Rabi-coupled bosons on the simple cubic lattice at filling 1

Each site of the infinite simple cubic lattice holds any number of bosons a and b, with n = n_a + n_b. A site has 6 neighbours.
H = −Σ_⟨ij⟩ K_ij + Σ u_i, with K_ij = a_i†a_j + b_i†b_j + h.c. and u = 4n_a(n_a − 1) + 4n_b(n_b − 1) + 24n_a n_b − (3/2)(a†b + b†a).
Bound e, the lowest energy per site at mean density ⟨n⟩ = 1.

Bounds and percentage ranges are rounded outwards (lower ends down, upper ends up). Gaps and other percentages come from the printed numbers.

Anderson's bound writes H as a sum of overlapping cluster Hamiltonians h, each at least its lowest level. Single bonds need no chemical potential here. Each h conserves N = Σ n, so small N can be diagonalized (levels at or near the minimum are rounded down, to certified floors). For the tail of large N, h is bounded by a sum of one-site floors, since ±K_ij ≤ n_i + n_j, and minimizing over the composition, with a†b + b†a ≤ n, gives u ≥ 4n² − (11/2)n.
A bond has h = −K₁₂ + (1/6)(u₁ + u₂). On |b, b⟩, |a, b⟩, |a, a⟩, |b², 0⟩, |ab, 0⟩, |a², 0⟩ (symmetrized) it is [0, −¼√2, 0, −2, 0, 0; −¼√2, 0, −¼√2, 0, −2, 0; 0, −¼√2, 0, 0, 0, −2; −2, 0, 0, 4/3, −¼√2, 0; 0, −2, 0, −¼√2, 4, −¼√2; 0, 0, −2, 0, −¼√2, 4/3]. For N = 0…4 the lowest levels are 0, −1.25, −1.7122, −1.379, −0.485. For whole n the floor is (2/3)n² − (23/12)n ≥ n − 19/6 on each end, so h ≥ N − 19/3, which is at least −1.3334 from N = 5 on. So e ≥ 3 × (−1.7122) ≥ −5.137.

Trial states bound e from above. The best Gutzwiller product of one-site states that was found has probabilities P(0), P(1), … ≈ 0.217, 0.584, 0.182, 0.016, 0.001, <0.001, … with |⟨a⟩| = 0.27 and |⟨b⟩| = 0.86. From its unrounded amplitudes, on-site energy 1.257 and hopping −4.915 give e ≤ −3.658. Products of clusters of 2 sites, holding 1/6 of the bonds, give −3.671. Those of 3 sites, holding 2/9 of the bonds, give −3.676.

In the table, a cluster's bonds first have equal weights within a class, each with its share of its ends. Then each u, n and bond gets its own weight. The chemical potential is optimized for every entry. Sectors up to the listed N are certified one by one, on symmetric states, which hold the lowest level by Perron–Frobenius. Gaps from the reweighted bounds to −3.676 are relative to T = 4.91, the size of the hopping energy in the cluster product.
clusters | sites | N ≤ | states in the largest sector | e ≥ (equal) | e ≥ (reweighted) | gap | seconds
bonds | 2 | 18 | 670 | −5.137 | −5.137 | 30% | 0.2
pairs of adjacent bonds | 3 | 8 | 671 | −4.624 | −4.593 | 19% | 0.2
4-rings | 4 | 10 | 2718 | −4.377 | −4.377 | 14% | 0.2

At the optimum the 4-site cluster has N = 4, and P(n) ≈ 0.174, 0.659, 0.160, 0.007, <0.001, …, against 0.215, 0.587, 0.181, 0.016, 0.001, <0.001, … in the cluster product. Thus −4.377 ≤ e ≤ −3.676, and the Gutzwiller bound is too high by 0.36% to 15% of T.

With the hopping scaled by s, using reweighted 4-rings:
s | e ≥ | Gutzwiller e ≤
1/4 | −1.678 | −1.500
1/2 | −2.254 | −1.701
3/4 | −3.200 | −2.514
5/4 | −5.672 | −4.935
3/2 | −7.031 | −6.279
2 | −9.849 | −9.068
As e is concave in s, the true hopping energy at s = 1 is at least (−9.849 + 3.676)/1 = −6.173 and at most (−3.676 + 2.254)/0.5 = −2.844.